Spin-1 Ising chain, with J₁, J₂, K₂ and D

An infinite chain has spins S = 0 or ±1. The energy is the sum over i of w = J₁Sᵢ₋₁Sᵢ + J₂Sᵢ₋₂Sᵢ + K₂Sᵢ₋₂²Sᵢ² + DSᵢ². Bound the least energy per site, E₀, over all sequences, for (J₁, J₂, K₂, D) = (−2, 1, 2, −2), (9, 4, −7, −2) and (−6, 7, 8, 1).

A sequence is a walk v → v′ on 9 states, the last two symbols, and w(x) is the cost of appending x. For any function u, u(v′) − u(v) telescopes, so E₀ ≥ min [w + u(v′) − u(v)] over all steps. Any cycle's mean cost is an upper bound, and the best u reaches the minimum mean cycle.

For (−2, 1, 2, −2), no step is cheaper than appending + to 0+, so E₀ ≥ −2 − 2 = −4. Howard's policy iteration chooses one step p from each state, at first the cheapest. It keeps the best cycle, reroutes the states that miss it, and solves u(v) = w − (cycle mean) + u(v′) along p. The next round takes the steps of least w + u(v′). The table gives each round's p, after rerouting, and its u.

v | w(+) | w(0) | w(−) | p₁ | u₁ | p₂ | u₂ | p₃ | u₃
++ | −1 | 0 | 1 | + | 0 | 0 | 0 | 0 | 0
+0 | 1 | 0 | −1 | 0 | −3 | 0 | −3/2 | − | −5/3
+− | 3 | 0 | −3 | 0 | −2 | − | −2 | − | −4/3
0+ | −4 | 0 | 0 | + | −3 | + | −5/2 | + | −7/3
00 | −2 | 0 | −2 | + | −4 | + | −3 | − | −8/3
0− | 0 | 0 | −4 | 0 | −2 | − | −3 | − | −7/3
−+ | −3 | 0 | 3 | + | −2 | + | −3/2 | + | −4/3
−0 | −1 | 0 | 1 | + | −3 | + | −2 | + | −5/3
−− | 1 | 0 | −1 | 0 | −2 | 0 | −1/2 | 0 | 0

Gaps are relative to the full range of the energy per site, from the minimum to the maximum mean cycle, 14/3.
Round 1: repeating (+) gives E₀ ≤ −1. The worst step, 0− → −−, gives E₀ ≥ −4 − 2 + 2 = −4, a gap of 64%.
Round 2: repeating (00++) gives E₀ ≤ −3/2. The worst step, +0 → 0−, gives E₀ ≥ −1 − 3 + 3/2 = −5/2, a gap of 21%.
Round 3: repeating (0−−0++) gives E₀ ≤ −5/3. Take u = u₃. Then no excess Δ = w + u(v′) − u(v) + 5/3 is negative:

v | u | Δ(+) | Δ(0) | Δ(−)
++ | 0 | 2/3 | 0 | 4/3
+0 | −5/3 | 2 | 2/3 | 0
+− | −4/3 | 14/3 | 4/3 | 0
0+ | −7/3 | 0 | 7/3 | 8/3
00 | −8/3 | 0 | 5/3 | 0
0− | −7/3 | 8/3 | 7/3 | 0
−+ | −4/3 | 0 | 4/3 | 14/3
−0 | −5/3 | 0 | 2/3 | 2
−− | 0 | 4/3 | 0 | 2/3

Δ vanishes along −0 → 0+ → ++ → +0 → 0− → −− → −0, which repeats (++0−−0), so E₀ = (J₁ − J₂ + K₂ + 2D)/3 = −5/3. No other cycle ties. A cheapest fault, …(++0−−0) 0−−0 (++0−−0)…, pays 2/3 on −0 → 00. Now vary D alone. As E₀ is concave, certificates at the crossings and limits (not shown) prove the whole table.

a ground state | E₀ | range
(+) | 1 + D | D ≤ −4
(++0−−0) | (2D − 1)/3 | −4 ≤ D ≤ −1
(++00) | (D − 1)/2 | −1 ≤ D ≤ 1
(0) | 0 | D ≥ 1

For (9, 4, −7, −2), no step is cheaper than appending − to ++, so E₀ ≥ −9 − 4 − 7 − 2 = −22.

v | w(+) | w(0) | w(−) | p₁ | u₁
++ | 4 | 0 | −22 | − | −8
+0 | −5 | 0 | −13 | − | 4
+− | −14 | 0 | −4 | + | 0
0+ | 7 | 0 | −11 | − | 3
00 | −2 | 0 | −2 | + | 15
0− | −11 | 0 | 7 | + | 3
−+ | −4 | 0 | −14 | − | 0
−0 | −13 | 0 | −5 | + | 4
−− | −22 | 0 | 4 | + | −8

Round 1: repeating (+−) gives E₀ ≤ −14. Take u = u₁. Then no excess Δ = w + u(v′) − u(v) + 14 is negative:

v | u | Δ(+) | Δ(0) | Δ(−)
++ | −8 | 18 | 26 | 0
+0 | 4 | 8 | 25 | 0
+− | 0 | 0 | 18 | 2
0+ | 3 | 10 | 15 | 0
00 | 15 | 0 | 14 | 0
0− | 3 | 0 | 15 | 10
−+ | 0 | 2 | 18 | 0
−0 | 4 | 0 | 25 | 8
−− | −8 | 0 | 26 | 18

Δ vanishes along +− → −+ → +−, which repeats (+−), so E₀ = J₂ + K₂ + D − J₁ = −14. No other cycle ties. A cheapest fault, …(+−) ++− (+−)…, pays 2 on −+ → ++. Now vary K₂ alone.

a ground state | E₀ | range
(+−) | K₂ − 7 | K₂ ≤ 2
(+0−) | (K₂ − 17)/3 | 2 ≤ K₂ ≤ 29/4
(+00−) | −13/4 | K₂ ≥ 29/4

For (−6, 7, 8, 1), no step is cheaper than appending + to 0+, so E₀ ≥ −6 + 1 = −5.

v | w(+) | w(0) | w(−) | p₁ | u₁ | p₂ | u₂
++ | 10 | 0 | 8 | 0 | 0 | 0 | 0
+0 | 16 | 0 | 2 | 0 | 0 | − | −1
+− | 22 | 0 | −4 | − | −4 | − | −3
0+ | −5 | 0 | 7 | + | −5 | + | −4
00 | 1 | 0 | 1 | 0 | 0 | + | −2
0− | 7 | 0 | −5 | − | −5 | − | −4
−+ | −4 | 0 | 22 | + | −4 | + | −3
−0 | 2 | 0 | 16 | 0 | 0 | + | −1
−− | 8 | 0 | 10 | 0 | 0 | 0 | 0

Gaps are relative to the full range, 23.
Round 1: repeating (0) gives E₀ ≤ 0. A worst step, 00 → 0+, gives E₀ ≥ 1 − 5 = −4, a gap of 17%.
Round 2: repeating (0−−0++) gives E₀ ≤ −1. Take u = u₂. Then no excess Δ = w + u(v′) − u(v) + 1 is negative:

v | u | Δ(+) | Δ(0) | Δ(−)
++ | 0 | 11 | 0 | 6
+0 | −1 | 14 | 0 | 0
+− | −3 | 23 | 3 | 0
0+ | −4 | 0 | 4 | 9
00 | −2 | 0 | 1 | 0
0− | −4 | 9 | 4 | 0
−+ | −3 | 0 | 3 | 23
−0 | −1 | 0 | 0 | 14
−− | 0 | 6 | 0 | 11

Δ vanishes along 00 → 0+ → ++ → +0 → 00, which repeats (++00), so E₀ = (J₁ + 2D)/4 = −1. Other cycles, such as (00−−) and (++0−−0), have no excess either. In all, 10 steps on 7 states lie on such cycles. The largest eigenvalue of their adjacency matrix is the root 1.3532 of x³ − x² + x − 2, whose logarithm, 0.302, is the residual entropy per site. Now vary D alone.

a ground state | E₀ | range
(++−−) | 1 + D | D ≤ −8
(++0−−0) | (2D − 5)/3 | −8 ≤ D ≤ 1
(++00) | (D − 3)/2 | 1 ≤ D ≤ 3
(0) | 0 | D ≥ 3